Building a superpotential for a Coulomb potential with a Gaussian core in two dimensions, one function at a time

In the continuum in two dimensions, H = −½∇² + V(r) in atomic units, with V(r) = −1/r + 0.5e^(−r²). Bound the lowest level E with m = 0 and with |m| = 1 by factorizing H. Errors are relative to the binding energy.

Bounds are rounded outwards (lower ones down, upper ones up). Errors come from the printed numbers, unless stated otherwise.

For m = 0 and any φ(r), let A = d/dr − 1/(2r) + φ. On reduced radial functions H = ½A†A + L, where L = V + ½(φ′ + φ/r − φ²), so E ≥ inf L (Barta), as A†A ≥ 0. If the solution of Au = 0 has a finite norm and energy, it gives the upper bound ⟨L⟩. Maximizing inf L is a convex problem. Of 27 candidate terms, each step adds the one that does best and can be rounded and proved in interval arithmetic, with near ties going to the shorter formula. A few of the others, picked by rank, are compared with it, using unrounded and uncertified optima. The tables give each step's bounds, L at a few radii, and the time to round and prove the lower bound. Errors are measured from the middle of the node count's interval.

1. Alone, 1/(2 + r) leaves an error of 22%. Using a constant instead would make it 1.1 times as large, and using e^(−0.5r) instead would make it 1.1 times as large. With φ = 4.4/(2 + r), L = −1/r + 2.2/(r(2 + r)) − 11.88/(2 + r)² + 0.5e^(−r²) ≥ −1.98, tightest at r ≈ 0.21. Here u = √r (2 + r)^(−4.4).
2. Adding e^(−r) removes 94% of the error. That gain would be 99.5% as large with r e^(−0.5r), 90% with r e^(−0.25r²) and under 1% with 1/√r. With φ = 7.06/(2 + r) − 1.51e^(−r), L = −1/r + 3.53/(r(2 + r)) − 28.4518/(2 + r)² − 0.755e^(−r)/r + 0.755e^(−r) + 10.6606e^(−r)/(2 + r) − 1.14005e^(−2r) + 0.5e^(−r²) ≥ −1.648, tightest at r ≈ 0.16 and 0.96. Here u = √r (2 + r)^(−7.06) exp(−1.51e^(−r)).
3. Adding r/√(1 + r²) removes 57% of the error. That gain would be 83% as large with 1/(0.5 + r), 65% with e^(−10r) and under 1% with 1/√r. With φ = 10/(2 + r) − 3e^(−r) − 0.624r/√(1 + r²), L = −1/r − 0.624/√(1 + r²) + 5/(r(2 + r)) − 0.194688r²/(1 + r²) + 6.24r/((2 + r)√(1 + r²)) − 55/(2 + r)² + 0.312r²/(1 + r²)^(3/2) − 1.5e^(−r)/r + 1.5e^(−r) − 1.872r e^(−r)/√(1 + r²) + 30e^(−r)/(2 + r) − 4.5e^(−2r) + 0.5e^(−r²) ≥ −1.6359, tightest at r ≈ 0.21 and 0.94.

A validated node count gives −1.626802 < E < −1.626801.
step | lower | error | upper | error | L(0.03) | L(0.18) | L(0.44) | L(0.91) | L(2) | time
1 | −1.98 | 22% | −1.581 | 2.8% | 0.41 | −1.96 | −1.81 | −1.45 | −0.96 | 10 ms
2 | −1.648 | 1.3% | −1.62588 | 0.057% | −1.442 | −1.646 | −1.630 | −1.647 | −1.437 | 40 ms
3 | −1.6359 | 0.56% | u ∉ L² | – | −1.6275 | −1.6357 | −1.6312 | −1.6355 | −1.424 | 70 ms

Refitting without one term multiplies the final unrounded error by 5.5 (1/(2 + r)), 3.7 (e^(−r)) and 2.3 (r/√(1 + r²)).

For |m| = 1, L = V + ½(φ′ + 3φ/r − φ²).

1. Alone, a constant leaves an error of 11%. Using 1/(10 + r) instead would make it 2.1 times as large, and using e^(−0.1r) instead would make it 2.3 times as large. With φ = 2/3, L = 0.5e^(−r²) − 2/9 ≥ −0.223, tightest at r = ∞. Here u = r^(3/2) exp(−2r/3).
2. Adding 1/r removes 13% of the error. That gain would be 90% as large with 1/√r. With φ = 0.64 + 0.0008/r, L = 0.00079968/r² − 0.040512/r − 0.2048 + 0.5e^(−r²) ≥ −0.22, tightest at r ≈ 0.040 and 2.4. Here u = r^(1.4992) exp(−0.64r).
3. Adding r/√(4 + r²) removes 75% of the error. That gain would be 89% as large with r/(25 + r²). The constant drops out. With φ = 0.262/r + 0.614r/√(4 + r²), L = 0.227678/r² − 1/r + 1.067132/√(4 + r²) − 0.188498r²/(4 + r²) − 0.307r²/(4 + r²)^(3/2) + 0.5e^(−r²) ≥ −0.2053, tightest at r ≈ 0.54, 2.0 and 6.4.

A validated node count gives −0.200404 < E < −0.200403.
step | lower | error | upper | error | L(0.6) | L(1.8) | L(3.1) | L(5) | L(9) | time
1 | −0.223 | 11% | −0.1951 | 2.6% | 0.127 | −0.203 | −0.222 | −0.222 | −0.222 | 5 ms
2 | −0.22 | 9.8% | −0.1975 | 1.4% | 0.079 | −0.207 | −0.218 | −0.213 | −0.209 | 30 ms
3 | −0.2053 | 2.4% | −0.19999 | 0.21% | −0.2020 | −0.2045 | −0.2015 | −0.2044 | −0.2039 | 60 ms

These factorizations alone put the excitation energy between 1.420 and 1.436.